A moment hierarchy for spins 2 on a gyroelongated triangular bicupola

All 18 sites have spin s = 2. H = Σ J Sᵢ·Sⱼ over 42 bonds:
J = 1 on the path 1–2–…–12, 1–6, 1–7, 1–8, 1–13, 2–8, 2–9, 2–13, 3–9, 3–10, 3–14, 4–10, 4–11, 4–14, 5–11, 5–12, 5–15, 6–12, 6–15, 7–12, 7–16, 8–16, 9–17, 10–17, 11–18, 12–18, 13–14, 13–15, 14–15, 16–17, 16–18, 17–18
It has 3.8×10¹² states and 6 site symmetries. Enclose its ground-state energy E₀.

Bounds are rounded outwards (lower ones down, upper ones up). Gaps and percentages come from the printed bounds.

Luttinger–Tisza. As a matrix, J + diag(μ) ⪰ 0 for μ = 2.98 on {1,3,5,8,10,12}, 2.05 on {2,4,6,7,9,11} and 2.43 on {13…18}. Then H + ½Σ μSᵢ² is a sum of squares, and E₀ ≥ −½Σ μ s(s+1) = −½(6×2.98×6 + 6×2.05×6 + 6×2.43×6) ≥ −134.28. With s² instead, unentangled states have ⟨H⟩ ≥ −89.52.

Or split H into solvable pieces and their symmetry images, and add up the minima. S(A) sums the spins on the sites A:
  0.5 S₁·S(6,7,8) ≥ −0.5×2×(6 + 1) = −7 [6 images]
  0.5 S(1,2,13)² ≥ 0; likewise S(3,4,14)², S(5,6,15)², S(7,8,16)², S(9,10,17)² and S(11,12,18)²
  0.25 S(1,6,7)² ≥ 0; likewise S(2,3,9)², S(2,8,9)², S(4,5,11)², S(4,10,11)² and S(6,7,12)²
  0.5 S(13,14,15)² ≥ 0; likewise S(16,17,18)²
Pairs in several pieces get their full J: 2×0.5 = 1 on 1–6, 1–7, 1–8, 2–9 (and pairs equivalent by symmetry). Subtract the squares' s(s+1) terms, 16.5×6 = 99. So E₀ ≥ −6×7 − 99 = −141.

From above, couple spins of sizes a and b to c (a ⊗ b → c), step by step. In a coupled state Sᵢ acts as gᵢS(A) (projection theorem), with g = 1 at first. Joining A to B adds the energy K times the product S(A)·S(B), where K = Σ J gᵢgⱼ over the bonds between them:
  Align S(1,9,15,16) to 8: g = 1/4.
  Align S(2,10,14) to 6: g = 1/3.
  Align S(4,11) to 4: g = 1/2, inner bonds 1×4 = 4.
  Align S(5,7,18) to 6: g = 1/3.
  Align S(6,8,13,17) to 8: g = 1/4.
  S(2,10,14) with S₃, 6 ⊗ 2 → 4: product (20 − 42 − 6)/2 = −14, K = 3×1×(1/3) = 1, energy −14; g scales by (42 − 14)/20 = 7/5 and −2/5.
  S(5,7,18) with S₁₂, 6 ⊗ 2 → 4: product (20 − 42 − 6)/2 = −14, K = 3×1×(1/3) = 1, energy −14; g scales by (42 − 14)/20 = 7/5 and −2/5.
  S(2,3,10,14) with S(5,7,12,18), 4 ⊗ 4 → 8: product (72 − 20 − 20)/2 = 16, K = 0, energy 0; g scales by 1/2 and 1/2.
  S(1,9,15,16) with S(6,8,13,17), 8 ⊗ 8 → 5: product (30 − 72 − 72)/2 = −57, K = 9×1×(1/4)×(1/4) = 0.5625, energy −32.0625; g scales by 1/2 and 1/2.
  S(1,6,8,9,13,15,16,17) with S(4,11), 5 ⊗ 4 → 9: product (90 − 30 − 20)/2 = 20, K = 0, energy 0; g scales by (30 + 20)/90 = 5/9 and 4/9.
  S(1,4,6,8,9,11,13,15,16,17) with S(2,3,5,7,10,12,14,18), 9 ⊗ 8 → 1: product (2 − 90 − 72)/2 = −80, K = 16×1×(5/72)×(7/30) + 2×1×(−1/5)×(2/9) + 6×1×(2/9)×(7/30) + 2×1×(−1/5)×(5/72) = 49/108, energy −980/27.
So E₀ ≤ 4 − 2×14 − 32.0625 − 980/27 < −92.35, with S = 1.

Matrix-product states of spin 0 keeping 10, 30, 100 and 300 multiplets (82 s) certify E₀ ≤ −96.54, −101.27, −103.21 and −103.71. From below, minimize ⟨H⟩ over moments that obey ⟨O†O⟩ ≥ 0 for O in a growing span of operators, and two commutator conditions that any ground state meets. Quadratics are Sᵢ·Sⱼ, Sᵢ×Sⱼ and the symmetric traceless tensors SᵢᵃSⱼᵇ (also with i = j). Gaps are relative to the best trial energy, −103.71:
  the identity and the 18 spins, which is Luttinger–Tisza with the best μ (30 moments, <0.1 s): E₀ ≥ −133.94, gap 29%
  + quadratics on the 42 bonds (557 moments, 0.4 s): E₀ ≥ −107.90, gap 4.0%
  + quadratics on 108 pairs within distance 2 (1888 moments, 8 s): E₀ ≥ −106.51, gap 2.7%
  + quadratics on all 153 pairs (2052 moments, 13 s): E₀ ≥ −106.14, gap 2.3%
  + ⟨[H, Sᵢ·Sⱼ×Sₖ]⟩ = 0 (2052 moments, 15 s): E₀ ≥ −106.02, gap 2.2%
  + ⟨[O†, [H, O]]⟩ ≥ 0 (2052 moments, 41 s): E₀ ≥ −105.66, gap 1.9%
So −5.870 ≤ E₀/18 ≤ −5.761. Entanglement gains at least −89.52 + 103.71 = 14.19, and the enclosure's width, 1.95, is 14% of that.

The quadratics gain 27.8 in reaching −106.14. That bound falls to −109.47 (12% of the gain lost) without Sᵢ·Sⱼ, falls to −126.13 (72% of the gain lost) without Sᵢ×Sⱼ and barely changes without the tensors.

Uncertified mean ⟨Sᵢ·Sⱼ⟩ in the last relaxation (trial state in brackets), for 51 of the 153 pairs:
  distance 1: −0.08 (0.07) on 6 pairs like 1–2, −3.98 (−4.02) on 6 pairs like 1–6, −2.76 (−2.82) on 6 pairs like 1–7, −3.37 (−3.42) on 3 pairs like 1–8, −3.24 (−3.21) on 6 pairs like 1–13, 0.23 (0.54) on 3 pairs like 2–9, −3.54 (−3.50) on 6 pairs like 2–13
  distance 2: −1.56 (−1.70) on 6 pairs like 1–3
  distance 3: 2.46 (2.67) on 6 pairs like 1–4
  distance 4: −0.79 (−1.06) on 3 pairs like 13–18
The pieces' gap of 36% arises as the trial state's unrounded correlations give 0.5 S₁·S(6,7,8) ≈ −5.1 against −7, 0.5 S(1,2,13)² ≈ 2.4 against 0, 0.25 S(1,6,7)² ≈ 1.3 against 0 and 0.5 S(13,14,15)² ≈ 1.9 against 0.

With ⟨H⟩ at most the trial energy, quadratics and commutators certify that in any ground state ⟨Sᵢ·Sⱼ⟩, averaged over the 3 pairs like 2–9, is in [−2.34, 3.11], which leaves its sign open. Likewise S(S+1) ≤ 11, so the total spin is at most 2.